He₂³⁺ along a magnetic field of 4.7e9 T

Nuclei of charges 2 and 2 are fixed on the z axis at −0.05 and 0.05, at distances r₁ and r₂ from the electron. In atomic units the nonrelativistic electron has H = ½(p + A)² − 10000 − 2/r₁ − 2/r₂, with A = 10000(−y, x, 0), so B = 20000, and the lowest Landau level is at 0. In the 3D continuum, enclose E, the lowest level with L_z = −1.

Bounds, including those on constants and percentages, are rounded outwards (lower ones down, upper ones up), as are the least and greatest depths. Gaps and percentages come from the printed numbers.

A share 0.014 of p²/2 holds the united charge's level n = 2 at −2/0.014, and lowers the Landau level by 20000(1 − √0.986) ≈ 140.5, so E ≥ −284.

The Landau level n costs 20000n. Let Vₙ(z) be the attraction's element between levels 0 and n. A unit charge at the origin has V₀ = 100·[(1 − 2ζ²)g + 2ζ]/2, with ζ = 100·|z| and g = √π exp(ζ²) erfc ζ. That peaks at ½√(10000π) ≤ 88.7, where (Vₙ/V₀)² = 1/8, 3/64 and 25/1024 for n = 1, 2, 3, and falls as 1/|z| − 0.0001/|z|³. On n ≥ 1, a computed matrix norm gives 1/r ≤ 0.73n√B, so the attraction uses at most 4·0.73/√20000 ≤ 0.021 of those levels' cost. Completing the square on them puts E between the lowest levels of the 1D wells V₀ (of all the nuclei) and
  W = V₀ + Y/0.979,  Y = Σ Vₙχₙ over all n ≥ 1.
Freezing z gives χₙ = Vₙ/(20000n), and Schur's test allows the smoothed χₙ = (20000n + ½p_z²)⁻¹Vₙ. The table's Y is summed from unrounded Vₙ.
z | axial attraction | V₀ | V₁ | V₂ | frozen Y | smoothed Y
0 | 80.0 | 77.1 | 1.92 | 0.12 | 1.9e-4 | 2.1e-4
0.05 | ∞ | 197 | 62.8 | 38 | 0.26 | 0.19
0.0525 | 820 | 189 | 55.5 | 32 | 0.19 | 0.16
0.055 | 419 | 173 | 43.5 | 22 | 0.11 | 0.10
0.06 | 218 | 142 | 24.7 | 9.3 | 0.033 | 0.037
0.07 | 117 | 99.7 | 8.51 | 1.8 | 0.0037 | 0.0048
0.1 | 53.3 | 51.8 | 1.00 | 0.059 | 5.0e-5 | 5.6e-5
0.25 | 16.7 | 16.6 | 0.0227 | 9.0e-5 | 2.6e-8 | 2.6e-8

A well of given area binds most as a delta function. With V₀ ≤ min(88.7, 1/distance) per unit charge, V₀'s part above 89 has area at most 8 ln(354.8/89), and the frozen term adds 0.012, making 11.08 at most. So E ≥ −89 − 11.08²/2 ≥ −151.

The nodes of u″ = −q²u, q² = 2(depth + ε), count the levels below ε. Take ε = −88.1 with the frozen W's greatest depth in each step, and ε = −62.3 with V₀'s least. Start from u′(0) = 0, by symmetry, and carry q and u′/u unrounded.
z | greatest | q | final u′/u | least | q | final u′/u
0 to 0.021 | 90.1 | 2.00 | −0.0840 | 77 | 5.42 | −0.620
0.021 to 0.031 | 111 | 6.77 | −0.543 | 89.9 | 7.43 | −1.18
0.031 to 0.039 | 142 | 10.4 | −1.41 | 110 | 9.77 | −1.96
0.039 to 0.046 | 182 | 13.7 | −2.76 | 140 | 12.5 | −3.10
0.046 to 0.054 | 198 | 14.8 | −4.63 | 179 | 15.3 | −5.10
0.054 to 0.06 | 181 | 13.6 | −5.91 | 142 | 12.6 | −6.25
0.06 to 0.068 | 143 | 10.5 | −7.13 | 106 | 9.35 | −7.32
0.068 to 0.08 | 107 | 6.15 | −8.29 | 75.8 | 5.20 | −8.38
0.08 to 0.1 | 76.1 | 4.90i | −9.36 | 51.6 | 4.63i | −9.55
0.1 to 0.14 | 51.9 | 8.51i | −10.3 | 32.4 | 7.73i | −11.5
Beyond 0.14 the depths 32.6 and 0 add a node if u′/u < −10.5 and −11.2. With 0 and 1 nodes in z > 0, −88.1 ≤ E ≤ −62.3.

With fine steps, and χ₁ to χ_N smoothed and used in the trial f(z)(|0⟩ + Σχₙ|n⟩):
N | lower | upper | gap/binding | seconds
0 | −74.980 | −74.949 | 0.041% | 0.5
1 | −74.9776 | −74.9680 | 0.013% | 0.5
3 | −74.9771 | −74.9711 | 0.0080% | 0.5
10 | −74.9770 | −74.9717 | 0.0071% | 0.6
40 | −74.9770 | −74.9717 | 0.0071% | 0.6
Relative gaps use the electron's binding energy at the best upper bound, 74.9717, or about 2040 eV. The adiabatic approximation, which keeps V₀ alone, has its level between −74.9544 and −74.9499. So the fine steps account for a gap of at most 0.0061%, and that approximation misses between 0.023% and 0.037% of the binding. The binding energy is overstated 3.8 times by the shared kinetic energy and 2.0 times by the delta-well inequality.

The adiabatic state has ⟨V₀⟩ ≈ 94.2 and √⟨z²⟩ ≈ 0.0845 (uncertified), and rms distance from the axis √(4/20000) ≈ 0.0141.

At spacing R the nuclei repel with 4/R:
R | E from | to | total from | to
0.025 | −93.619 | −93.611 | 66.381 | 66.389
0.05 | −87.464 | −87.457 | −7.464 | −7.457
0.075 | −80.929 | −80.922 | −27.596 | −27.588
0.1 | −74.977 | −74.971 | −34.977 | −34.971
0.15 | −65.408 | −65.403 | −38.742 | −38.736
0.2 | −58.466 | −58.461 | −38.466 | −38.461
0.4 | −44.782 | −44.778 | −34.782 | −34.778
So the total has a local minimum between R = 0.1 and 0.2. A lone He⁺ with L_z = −1 has its lowest level between −36.167 and −36.163, so at R = 0.15 the ion lies at least 2.56 below that and a distant bare nucleus.